Particular solutions in a convex pentagon

The vertices are A(0, 0), B(8, 0), C(8, 6), D(2, 7) and E(0, 6), anticlockwise. Enclose the lowest eigenvalues of the continuum −∇² with hard walls.

Bounds are rounded outwards (lower ones down, upper ones up), and the relative error ε is rounded up.

In polar coordinates about a corner, with θ = 0 on the next side and continuous across the polygon, write [ν] = J_ν(0.617r) sin νθ. If ν is a multiple of 180°/angle, this vanishes on both adjacent sides. The sum u of the terms below solves −∇²u = 0.617²u exactly, and is fitted to be small on the walls. Every fit starts from an accurate finite-element estimate of the level.

corner | angle | terms | r, θ at (4, 3.5) | value there
A | 90° | −3.93[2] − 0.02[4] + 3.78[6] | 5.315, 41.2° | −1.9316
B | 90° | −0.84[2] − 0.03[4] | 5.315, 48.8° | −0.3978
C | 99.46° | 2.29[1.810] + 2.01[3.619] − 4.53[5.429] | 4.717, 41.5° | 1.3485
D | 143.97° | 1.34[1.250] − 1.03[2.500] − 3.72[3.751] + 2.02[5.001] | 4.031, 93.2° | 1.0071
E | 116.57° | 1.52[1.544] − 1.94[3.088] − 3.78[4.633] | 4.717, 58.0° | 0.9701

side | u at its midpoint, corner by corner | proved bound on its size along the side
AB | −0.3245 + 1.4554 − 1.1332 = −0.0023 | 0.0041
BC | 0.6165 − 1.4629 + 0.8423 = −0.0041 | 0.0055
CD | −0.4643 − 0.1664 + 0.6334 = 0.0027 | 0.0032
DE | −0.2520 + 0.1865 + 0.0671 = 0.0016 | 0.0023
EA | 0.03700 + 0.21482 − 0.25153 = 0.00029 | 0.0019

On the disc of radius 3.1 about (4, 3.5), the angular mean of u is 0.996 J₀(0.617r), whose square integrates to 0.996²π×3.1²(J₀² + J₁²), with J₀ = 0.274 and J₁ = 0.581 at the rim. So ‖u‖ ≥ 3.51. Then ε = (wall maximum)√area/‖u‖ ≤ 0.0055√52/3.51 ≤ 0.012, and Moler–Payne puts a level between 0.617²/(1 ± ε), in [0.3761, 0.3854]. It is λ₁, since finite elements prove λ₂ ≥ 0.840. Longer sums, with the wavenumber refitted, give:

terms | relative error ε | lower | upper | time
16 | 0.0031 | 0.3795 | 0.3819 | 90 ms
24 | 0.00013 | 0.380639 | 0.380739 | 0.1 s
32 | 2.9×10⁻⁶ | 0.3806881 | 0.3806904 | 0.2 s
40 | 2.3×10⁻⁷ | 0.38068914 | 0.38068932 | 0.2 s

With one corner left out and all 32 terms placed at the others, ε is 0.013 without D (ν = 1.250), 0.0048 without E (ν = 1.544), 0.0016 without C (ν = 1.810), 0.00064 without B (ν = 2) and 1.7×10⁻⁵ without A (ν = 2).

Higher levels are enclosed in the same way, and numbered by finite-element bounds on their neighbours.

level | the one before ≤ | the next ≥ | ε, 40 terms | enclosure
2 | 0.381 | 1.04 | 4.4×10⁻⁷ | 0.84799200 to 0.84799276
3 | 0.848 | 1.52 | 9.8×10⁻⁷ | 1.0567479 to 1.0567501
4 | 1.06 | 1.60 | 2.6×10⁻⁶ | 1.5414681 to 1.5414762